Symmetry sectors of hard-core bosons on a tetrahedron

The bonds ⟨ij⟩ are 1–2, 1–3, 1–4, 2–3, 2–4, 3–4. N bosons, at most one to a site, have H = Σ [V nᵢnⱼ + t(bᵢ†bⱼ + bⱼ†bᵢ)]. Enclose the lowest eigenvalue E₀, and find its symmetry, for
  (a) N = 2; t = 1; V = 6
  (b) N = 2; t = 1; V = 1
  (c) N = 2; t = 1; V = 4
  (d) N = 2; t = 3; V = 1

(a) Split the 6 states by their signs under the site swap (1 2)(3 4) and the site swap (1 3)(2 4). In a sector, the amplitudes of a few configurations fix the rest, and each row below gives Hψ at one of them.

Sector (+ +), on 1100, 1010, 1001: [[6, 2, 2], [2, 6, 2], [2, 2, 6]]. Its characteristic polynomial is x³ − 18x² + 96x − 160 = (x − 10)(x − 4)². The lowest root is 4.

Sector (+ −), on 1100: one level, 6.

Sector (− +), on 1010: one level, 6.

Sector (− −), on 1001: one level, 6.

So E₀ = 4, in sector (+ +). Every level of the other sectors is at least 2.00 higher.

(b) Split the 6 states by their signs under the site swap (1 2)(3 4) and the site swap (1 3)(2 4).

Sector (+ +), on 1100, 1010, 1001: [[1, 2, 2], [2, 1, 2], [2, 2, 1]]. Its polynomial is x³ − 3x² − 9x − 5 = (x − 5)(x + 1)². The lowest root is −1.

Sector (+ −), on 1100: one level, 1.

Sector (− +), on 1010: one level, 1.

Sector (− −), on 1001: one level, 1.

So E₀ = −1, in sector (+ +). Every level of the other sectors is at least 2.00 higher.

(c) Split the 6 states by their signs under the site swap (1 2)(3 4) and the site swap (1 3)(2 4).

Sector (+ +), on 1100, 1010, 1001: [[4, 2, 2], [2, 4, 2], [2, 2, 4]]. Its polynomial is x³ − 12x² + 36x − 32 = (x − 8)(x − 2)². The lowest root is 2.

Sector (+ −), on 1100: one level, 4.

Sector (− +), on 1010: one level, 4.

Sector (− −), on 1001: one level, 4.

So E₀ = 2, in sector (+ +). Every level of the other sectors is at least 2.00 higher.

(d) Split the 6 states by their signs under the site swap (1 2)(3 4) and the site swap (1 3)(2 4).

Sector (+ +), on 1100, 1010, 1001: [[1, 6, 6], [6, 1, 6], [6, 6, 1]]. Its polynomial is x³ − 3x² − 105x − 325 = (x − 13)(x + 5)². The lowest root is −5.

Sector (+ −), on 1100: one level, 1.

Sector (− +), on 1010: one level, 1.

Sector (− −), on 1001: one level, 1.

So E₀ = −5, in sector (+ +). Every level of the other sectors is at least 6.00 higher.